Diffusion coefficient of a lattice gas whose particles have two internal states

Each site of an infinite chain is empty (0) or holds one particle, in state X or Y. Strings of adjacent sites change at these rates:
X0 ⇌ 0X: 1 both ways
XY ⇌ YX: 2 both ways
X ⇌ Y: 2 both ways
XX ⇌ YY: 1 both ways
In equilibrium the sites are independent, and 0, X, Y have probabilities 1/3, 1/3, 1/3. Particles are conserved, so there is no gap: if nothing else is conserved, hydrodynamics predicts that a wave of small wave number k relaxes at the rate Dk². Bound the Green–Kubo coefficient D.

Bounds are rounded outwards (lower ones down, upper ones up). Percentages come from the printed bounds, and the one after “at least” is rounded down.

The density is 2/3, and the particle number's variance per site is χ = 2/9. By the Varadhan–Spohn formula, Dχ is the infimum of ΣPc(d + δG)². The sum is over the forward moves, of probability P, rate c and particle displacement d, and δG is the change in any weighted count G of local patterns. G = 0 gives Dχ ≤ (1/9) = 1/9, so D ≤ 1/2.

Upper bounds. Let N count a pattern, with * for any site. Scaling one count optimally removes b²/A, where b = ΣPc·d·δG and A = ΣPc·δG². For G = N(XY) − N(YX), the flux Pc splits by (d, δG), apart from (0, 0), as (0, −2): 2/81, (0, −1): 22/81, (0, 1): 14/81, (1, 0): 4/81, (1, 1): 4/81, (1, 2): 1/81. The distinct gains from a pattern of up to 3 sites that contains no 0, alone or less its mirror image:
G | b | A | D ≤
N(XY) | 1/27 | 41/81 | 0.4879
N(XXY) | 1/81 | 206/729 | 0.4976
N(XY) − N(YX) | 2/27 | 52/81 | 0.4616
N(XXY) − N(YXX) | 2/81 | 232/729 | 0.4914
Together, N(XY) − N(YX) and N(X*Y) − N(Y*X) have A = [[52,−8], [−8,56]]/81 and b = (2/27, 0). The weights −A⁻¹b = (−21/178, −3/178) remove b·A⁻¹b, and give D ≤ 0.4607.

Lower bounds. Take other reversible rates a, of either sign, on the same moves, such that forward minus backward rates in a window equal h(window less its last site) − h(window less its first). Then ΣPa·δG = 0 for every G, and Cauchy–Schwarz gives Dχ ≥ (ΣPad)²/Σ(Pa²/c).
With each rule padded to 2 sites (an odd extra site goes on the right), take a = 5 for X0→0X, 4 for XY→YX, 1 for XX→YX, 1 for XY→YY, −1 for XX→YY, and otherwise 0. Then h = 5[X], where brackets test a pattern. So Dχ ≥ (5/9)²/(35/9), and D ≥ 5/14.
With each rule padded to 3 sites (an odd extra site goes on the right), take a = 18 for X00→0X0, 18 for X0X→0XX, 18 for X0Y→0XY, 6 for XY0→YX0, 3 for XYX→YXX, 3 for XYY→YXY, 7 for 0XX→0YX, 7 for 0XY→0YY, −5 for XX0→XY0, −1 for XXX→XYX, −1 for XXY→XYY, −5 for YX0→YY0, −1 for YXX→YYX, −1 for YXY→YYY, −2 for XX0→YY0, 1 for XXX→YYX, 1 for XXY→YYY, and otherwise 0. Then h = 18[X*] − 7[XX] − 7[XY] + 7[YX] + 7[YY]. So Dχ ≥ (2)²/(1081/27), and D ≥ 0.4495.

Optimizing over all patterns, or all such rates, within a window:
sites | independent choices of a | D ≥ | D ≤ | seconds
2 | 2 | 0.3571 | 0.46154 | <0.01
3 | 6 | 0.4496 | 0.460624 | 0.01
4 | 19 | 0.4583 | 0.460589 | 0.1
5 | 55 | 0.46038 | 0.460588 | 0.8
6 | 168 | 0.460547 | – | 1

So 0.460547 ≤ D ≤ 0.460588, a width of 0.0089% of the upper bound. The uncorrelated estimate G = 0 is too high by at least 8.5%. With the same rates at other densities (a on 5 sites, G on 4):
density | bound from G = 0 | D ≥ | D ≤
2/11 | 0.5000 | 0.4895 | 0.4896
2/5 | 0.5000 | 0.4766 | 0.4768
6/7 | 0.5000 | 0.4483 | 0.4487
18/19 | 0.5000 | 0.4425 | 0.4430